Laser alignment of 2,5-dimethylthiophene at 2 GW/cm²

Treat 2,5-dimethylthiophene (SMILES Cc1ccc(C)s1) as a rigid rotor with polarizabilities 17.25, 14.2 and 9.08 Å³ along its principal axes of inertia a, b and c (B3LYP/def2-SVPD), in a linearly polarized, nonresonant laser. With no angular momentum about the polarization, a state is a function of the polarization's direction n = (x, y, z) in that frame. In GHz, with L = −i n×∇ on the unit sphere, rounded rotational constants, a coupling of 0.3163 per Å³·GW/cm² and an isotropic shift dropped,

H = 4.91 L_x² + 1.73 L_y² + 1.3 L_z² − 5.17x² − 3.24y².

Ignoring nuclear spin, bound the ground level E, the distance δ to the lowest level that is odd under n → −n, and the alignment ⟨x²⟩. All claims are about this model, not about experiment.

Bounds, including derived ones, are rounded outwards (lower ones down, upper ones up). Percentages come from the printed numbers.

Write X = x², Y = y² and Z = z², so that X + Y + Z = 1. Since ‖(iL_x − w·yz)ψ‖² ≥ 0, L_x² ≥ w(Z − Y) − w²YZ for any real w, and cyclically for the other axes. The choices w = (−0.225, 0.88, −0.655) give

4.91 L_x² ≥ −1.10475(Z − Y) − 0.24856875YZ,
1.73 L_y² ≥ 1.5224(X − Z) − 1.339712ZX,
1.3 L_z² ≥ −0.8515(Y − X) − 0.5577325XY,

so H ≥ U ≈ −2.7961X − 2.9868Y − 2.6272Z − 0.2486YZ − 1.3397ZX − 0.5577XY. A quadratic on a triangle is lowest at a corner, or at a stationary point of an edge or of the inside. The corners give −2.7961, −2.9868 and −2.6272, and the stationary points −3.0519 at (0.563, 0, 0.437), −3.0472 at (0.329, 0.671, 0) and −3.0557 at (0.457, 0.277, 0.266). Hence E ≥ −3.056, where the potential alone gives −5.17.

The table shows what each square is worth, with the other w's optimized again. If the w's add to zero, U is the local energy of the exponential of a quadratic form, as in Barta's method. Slack is the distance to the best upper bound below, −2.95438265, relative to the zero-point energy 2.22.

choice | bound | slack
all three free | −3.056 | 4.6%
sum zero: (−0.225, 0.88, −0.655) | −3.056 | 4.6%
without 4.91 L_x² | −3.282 | 15%
without 1.73 L_y² | −3.419 | 21%
without 1.3 L_z² | −3.298 | 15%

Here the third free parameter gains almost nothing over Barta's form.

From above, a constant has energy −8.41/3, so E ≤ −2.803, too high by 6.8% of the zero-point energy. To converge, keep the spherical harmonics of one parity up to degree J (Ritz's upper bound), and among the rest replace the potential by −5.17. That lowers H and leaves only degree J + 2 coupled, while higher degrees lie above 1.3(J + 4)(J + 5) − 5.17.

J (even, odd) | E | odd level | δ | time
0, 1 | [−3.00, −2.80] | [−0.790, −0.719] | [2.01, 2.29] | 10 ms
2, 3 | [−2.95442, −2.95388] | [−0.781585, −0.781497] | [2.17229, 2.17293] | 10 ms
4, 5 | [−2.95438292, −2.95438265] | [−0.781580652, −0.781580628] | [2.17280, 2.17281] | 20 ms

This passes the three squares at J = 0. Without the laser δ would be 3.03, so it is now 0.72 of that. E is concave in the coefficient 5.17 of −x², with slope −⟨x²⟩. It is at least −2.934093 at 5.12 and −2.974732 at 5.22, and at most −2.954382 midway. So (−2.934093 + 2.954382)/0.05 ≤ ⟨x²⟩ ≤ (−2.954382 + 2.974732)/0.05, and the a axis of 2,5-dimethylthiophene has 0.4057 ≤ ⟨x²⟩ ≤ 0.4070. The last Ritz state has means (0.406, 0.311, 0.283) for (X, Y, Z), uncertified.

Gaps and ratios use the printed bounds unless stated. Intermediate decimals and uncertified values are each rounded from full precision.